Bounds on the lowest ²A₁ and ⁴B₂ levels of LiHe₂H⁵⁺ (triangle with a tail, R = 1.25 bohr)

Three electrons move in the continuum around fixed nuclei: He(1), He(2) and H form an equilateral triangle of side R, and Li is a distance R beyond H, on the line from the triangle's centre, where R = 1.25. In atomic units Ĥ = h₁ + h₂ + h₃ + 1/r₁₂ + 1/r₁₃ + 1/r₂₃, with h = −∇²/2 − 2/r_He(1) − 2/r_He(2) − 1/r_H − 3/r_Li. Energies omit the nuclear repulsion, 2·2/1.25 + 3/1.25 + 4/1.25 + 2·6/2.415 ≈ 13.769. The point group is C2v, with He(1) at (0, 0.63, −1.01), He(2) at (0, −0.63, −1.01), H at (0, 0, 0.07) and Li at (0, 0, 1.32). In each of the sectors ²A₁ (totally symmetric) and ⁴B₂ (transforming like y), the levels are E₀ ≤ E₁ ≤ …, with each multiplet counted once. Enclose E₀.

Bounds are rounded outwards (lower ones and ρ down, upper ones up). Percentage gaps come from the printed numbers.

The simplest bound unites the centres. With the hydrogen-like g_A = −∇²/2 − 8/r_A, h = (1/4)g_He(1) + (1/4)g_He(2) + (1/8)g_H + (3/8)g_Li, so dropping the repulsion and filling each g's shells gives at least −72 for doublets (1s² 2s) and −48 for quartets (1s 2s 2p). The states of h below −1.47 are counted by the eigenvalues above 1 of its Birman–Schwinger kernel. Expanding that in 2024 Sturmians, with a bound on the rest, shows that eigenvalue number 29 is at most 0.989, so there are only 28: 13×a₁ + 6×b₂ + 6×b₁ + 3×a₂. Gaussian orbitals |i⟩ approximate those, and 2×b₂ + 5×a₁ + 3×b₁ + a₂ more allow for correlation. Bounds on their residuals prove h ≥ Σ eᵢ|i⟩⟨i| − 1.47(1 − P), where P projects on all 39. These are the main ones used below, with their radius about the centre of charge, their mean inverse distance from each kind of centre (which shows where they sit) and their e:

orbital | √⟨r²⟩ | ⟨1/r_He(1)⟩ | ⟨1/r_H⟩ | ⟨1/r_Li⟩ | e
1a₁ | 1.35 | 0.45 | 0.90 | 2.85 | −7.047
2a₁ | 1.19 | 1.41 | 1.04 | 0.59 | −6.225
1b₂ | 1.38 | 1.48 | 0.80 | 0.44 | −4.799
3a₁ | 1.20 | 0.87 | 1.45 | 0.91 | −4.442
1b₁ | 1.5 | 0.67 | 0.83 | 0.62 | −3.729
2b₂ | 1.6 | 0.57 | 0.75 | 0.83 | −3.398
1a₂ | 2.0 | 0.56 | 0.57 | 0.45 | −2.539
3b₂ | 2.2 | 0.58 | 0.53 | 0.59 | −2.342

Without repulsion a configuration has its bare energy, the sum of its e. Bazley's projection restores part of the repulsion: by Cauchy–Schwarz, 1/r₁₂ is at least the operator that is (Q r₁₂ Q)⁻¹ on a set Q of orbital pairs and 0 elsewhere. One use of it is to split Ĥ into pairs, as half the sum of hᵢ + hⱼ + 2/rᵢⱼ. Each term is then above −12.322 (³A₁) as a triplet and −12.358 (¹A₁) as a singlet. That gives (3/4)(−12.322 − 12.358) ≥ −18.510 for doublets, which have on average 3/2 pairs of each kind, and (3/2)(−12.322) ≥ −18.483 for quartets, whose three pairs are all triplets. With the three projected repulsions kept together, a state with an electron outside P is only known to lie above the other two electrons' bound plus that electron's −1.47. That is a ceiling on the bounds, at −12.905 − 1.47 = −14.375 for doublets and −12.789 − 1.47 = −14.259 for quartets. With all pairs in Q, the sectors with the lowest bounds are:

sector | lowest configuration | bare | configurations | E₀ ≥
²A₁ | (1a₁)² 2a₁ | −7.047 − 7.047 − 6.225 = −20.319 | 5412 | −17.853
²B₂ | (1a₁)² 1b₂ | −7.047 − 7.047 − 4.799 = −18.893 | 4832 | −16.616
²B₁ | (1a₁)² 1b₁ | −7.047 − 7.047 − 3.729 = −17.823 | 5028 | −15.473
²A₂ | (1a₁)² 1a₂ | −7.047 − 7.047 − 2.539 = −16.633 | 4488 | −14.541
⁴B₂ | 1a₁ 2a₁ 1b₂ | −7.047 − 6.225 − 4.799 = −18.071 | 2264 | −16.438
⁴A₁ | 1a₁ 2a₁ 3a₁ | −7.047 − 6.225 − 4.442 = −17.714 | 2364 | −15.895
⁴B₁ | 1a₁ 2a₁ 1b₁ | −7.047 − 6.225 − 3.729 = −17.001 | 2343 | −15.350
⁴A₂ | 1a₁ 2a₁ 1a₂ | −7.047 − 6.225 − 2.539 = −15.811 | 2168 | −14.413

The next bare energies in ²A₁ are 1a₁ (2a₁)² at −19.497, (1a₁)² 3a₁ at −18.536 and 1a₁ 2a₁ 3a₁ at −17.714. The next bare energies in ⁴B₂ are 1a₁ 2a₁ 2b₂ at −16.670, 1a₁ 1b₂ 3a₁ at −16.288 and 1a₁ 2a₁ 3b₂ at −15.614. With Q limited to pairs of the lowest orbitals (31 s in all), the ceiling and the first two levels' bounds are:

orbitals | ²A₁ ceiling | E₀ ≥ | E₁ ≥ | ⁴B₂ ceiling | E₀ ≥ | E₁ ≥
2 | −14.429 | −18.079 | −17.682 | −14.288 | −17.618 | −16.290
3 | −14.429 | −18.077 | −17.657 | −14.288 | −16.536 | −16.217
4 | −14.423 | −18.016 | −17.573 | −14.269 | −16.513 | −16.198
6 | −14.420 | −18.012 | −17.568 | −14.268 | −16.502 | −15.141
9 | −14.409 | −17.986 | −17.539 | −14.264 | −16.486 | −15.137
13 | −14.404 | −17.966 | −17.531 | −14.264 | −16.477 | −15.095
28 | −14.398 | −17.947 | −17.513 | −14.262 | −16.460 | −15.031
33 | −14.391 | −17.923 | −17.503 | −14.261 | −16.455 | −15.006
39 | −14.375 | −17.853 | −17.461 | −14.259 | −16.438 | −14.997

For a normalized ψ of K symmetrized correlated Gaussians, λ = ⟨Ĥ⟩ is an upper bound and r = (Ĥ − λ)ψ is the residual. If λ < ρ ≤ E₁, then (Ĥ − E₀)(Ĥ − ρ) ≥ 0, which gives Temple's E₀ ≥ λ − ‖r‖²/(ρ − λ). Even with half its kinetic energy, h is certified to stay above −14. So with T the electrons' kinetic energy and any s > 0, Ĥ + c ≥ (T + s)/2 for c = 42 + s/2. Dividing the product by Ĥ + c discounts the residual's short wavelengths, and gives the weighted bound E₀ ≥ λ − μ(ρ + c)/(ρ − λ) for a certified μ ≥ 2⟨r|(T + s)⁻¹|r⟩. Both norms are rounded up far enough to cover the rounding of λ.

²A₁ has ρ = −17.461, s = 10 and c = 47:

K | λ | ‖r‖² | μ | Temple's bound | weighted bound | seconds
4 | −17.437 | 30.0 | 0.263 | no bound | no bound | 0.3
8 | −17.549 | 23.0 | 0.134 | −279.0 | −62.529 | 0.6
16 | −17.626 | 19.6 | 0.0892 | −136.5 | −33.595 | 1.4
32 | −17.665 | 10.9 | 0.0365 | −71.1 | −22.951 | 4.1
64 | −17.681 | 7.36 | 0.0110 | −51.2 | −19.158 | 15
128 | −17.686 | 3.98 | 0.00311 | −35.4 | −18.095 | 56
256 | −17.6874 | 1.95 | 0.000661 | −26.31 | −17.7737 | 230

In the last row ρ − λ = 0.2264, so the weighted bound subtracts 0.000661·29.539/0.2264 ≤ 0.0863.

⁴B₂ has ρ = −14.997, s = 10 and c = 47:

K | λ | ‖r‖² | μ | Temple's bound | weighted bound | seconds
4 | −16.168 | 26.7 | 0.268 | −39.0 | −23.493 | 0.2
8 | −16.286 | 18.3 | 0.109 | −30.5 | −18.993 | 0.5
16 | −16.337 | 12.5 | 0.0459 | −25.67 | −17.434 | 1.5
32 | −16.359 | 7.44 | 0.0147 | −21.83 | −16.705 | 5.5
64 | −16.365 | 4.38 | 0.00431 | −19.57 | −16.466 | 17
128 | −16.3674 | 2.42 | 0.000993 | −18.14 | −16.3906 | 62
256 | −16.36779 | 1.09 | 0.000235 | −17.163 | −16.37328 | 240

In the last row ρ − λ = 1.37079, so the weighted bound subtracts 0.000235·32.003/1.37079 ≤ 0.00549.

Here are the lower bounds together. In brackets is each one's gap to the best upper bound, relative to the ionization energy (the ion's ground energy, from a separate trial function, less this level's upper bound: −12.856 + 17.687 = 4.831 for ²A₁) and the mean electron repulsion (1.620 for ⁴B₂).

method | ²A₁ | ⁴B₂
united centres | −72 (1124%) | −48 (1953%)
bare | −20.319 (54%) | −18.071 (105%)
pairs | −18.510 (17%) | −18.483 (131%)
Bazley, 39 orbitals | −17.853 (3.4%) | −16.438 (4.3%)
Temple | −26.31 (178%) | −17.163 (49%)
weighted | −17.7737 (1.8%) | −16.37328 (0.34%)
E₀ ∈ | [−17.7737, −17.6874] | [−16.37328, −16.36779]

⁴B₂ − ²A₁ is in [1.31412, 1.40591], and the first row whose bound on ⁴B₂ proves that order is "Bazley, 39 orbitals". Adding at least 13.769 for the centres puts ²A₁ above −4.005, at least 5.217 above separated ground-state Li⁺ + He⁺ + He²⁺ + H⁺ (at most −(3 − 5/16)² − 2 ≤ −9.222, by a screened 1s² trial function). Adding at least 13.769 for the centres puts ⁴B₂ above −2.605, at least 5.895 above separated ground-state Li²⁺ + He⁺ + He⁺ + H⁺ (−9/2 − 2 − 2 = −8.5). The lowest doublet is ²A₁, as the same methods give ²B₂ ≥ −16.616, ²B₁ ≥ −15.473 and ²A₂ ≥ −14.541. The lowest quartet is ⁴B₂, as the same methods give ⁴A₁ ≥ −15.895, ⁴B₁ ≥ −15.350 and ⁴A₂ ≥ −14.413. The last trial functions have these means, which are not bounds (Σ runs over the electrons or their pairs, and equivalent centres are averaged):

state | kinetic energy | r₁₂ | Σ1/rᵢⱼ | Σ1/r_He(1) | Σ1/r_H | Σ1/r_Li
²A₁ | 8.757 | 1.83 | 2.344 | 2.555 | 2.853 | 5.238
⁴B₂ | 9.473 | 2.10 | 1.620 | 3.304 | 2.627 | 3.873